Relaxation rate of a birth–death process with stimulated and spontaneous emission

A count n = 0, 1, 2, … rises by one at rate b(n) = 2n²/(n² + 1) + 2(n + 1) (cooperative self-activation + stimulated and spontaneous emission) and falls by one at rate d(n) = 0.5n + 0.05n(n − 1)(n − 2) (decay + three-body loss). Bound the generator's gap Δ, with no cut-off on n.

Bounds are rounded outwards (lower ones down, upper ones up), and the constant B in Hardy's inequality is rounded up. Percentages come from the printed bounds.

For any observable f, the differences f(n+1) − f(n) decay under a tridiagonal matrix whose row n is −d(n), a(n) = b(n) + d(n+1), −b(n+1). Constants drop out, so its lowest level is Δ. A positive trial vector with successive ratios v(n) gives Chen's Barta-type bound Δ ≥ inf κ(n), κ = a(n) − d(n)/v(n−1) − b(n+1)v(n).
With v = 1, κ = (3n⁶ + 3n⁵ − 27n⁴ − 63n³ − 90n² − 146n − 100)/[20(n² + 1)(n² + 2n + 2)], and runs −2.5, −2.1, −1.4, −58/85, 0.259, 1.48, …. Its least value is at n = 0, and gives no bound.

From π(n+1)/π(n) = b(n)/d(n+1), the equilibrium π runs 0.00021, 0.00085, 0.0043, 0.018, 0.055, 0.119, 0.184, 0.209, 0.181, 0.121, 0.065, 0.028, 0.010, 0.0031, …, with median 7. Hardy's inequality gives Δ ≥ 1/(4B), where B is the largest product of a tail's probability and the resistance Σ1/(πb) between it and the median. From the unrounded π, the largest on each side are 0.0002126 × 2627 for n ≤ 0 and 0.2294 × 0.5432 for n ≥ 9. So Δ ≥ 1/(4 × 0.559) ≥ 0.447.

To force κ ≥ x, take p(n) = b(n+1)v(n) from the pivots p(n) = a(n) − x − b(n)d(n)/p(n−1):
n | b | d | a | p at x = 1.64, rounded down | at 1.66, up
0 | 2 | 0 | 2.5 | 0.86 | 0.84
1 | 5 | 0.5 | 6 | 1.45 | 1.37
2 | 7.6 | 1 | 9.4 | 2.51 | 2.2
3 | 9.8 | 1.8 | 13 | 4.33 | 3.33
4 | 202/17 | 3.2 | 591/34 | 6.96 | 4.31
5 | 181/13 | 5.5 | 298/13 | 10.2 | 3.5
6 | 590/37 | 9 | 1108/37 | 14.2 | −12.7
7 | 17.96 | 14 | 38.76 | 19.4 | –
8 | 1298/65 | 20.8 | 6457/130 | 26.6 | –
9 | 901/41 | 29.7 | 2582/41 | – | –
As p(8) ≥ b(9), continue with v = 1. Then κ(9 + j) − 1.64 ≥ (15j⁶ + 825j⁵ + 18601j⁴ + 219443j³ + 1421958j² + 4760338j + 6340212)/[100(j² + 18j + 82)(j² + 20j + 101)] ≥ 0, so Δ ≥ 1.64. The pivot −12.7 shows that a finite block has a level at or below 1.66, so Δ ≤ 1.66.

The same two tests, with x optimized:
pivots kept | tail v | Δ ≥ | Δ ≤ | width over the best upper bound | seconds
2 | 1 | none | 1.90 | – | 0.2
4 | 1 | none | 1.688 | – | 0.2
6 | 1 | 0.849 | 1.6609 | 49% | 0.2
8 | 1 | 1.639 | 1.6539 | 0.90% | 0.2
10 | 1 | 1.65030 | 1.65153 | 0.075% | 0.2
12 | 1 | 1.65090 | 1.65101 | 0.0067% | 0.2
14 | 1 | 1.65093 | 1.65094 | <0.001% | 0.2

So 1.65093 ≤ Δ ≤ 1.65094, a width of under 0.001% of the upper bound. Hardy reaches 27% of that bound. The test function n has ⟨b⟩/Var n ≈ 18.2/3.70, about 2.98 times that bound (uncertified).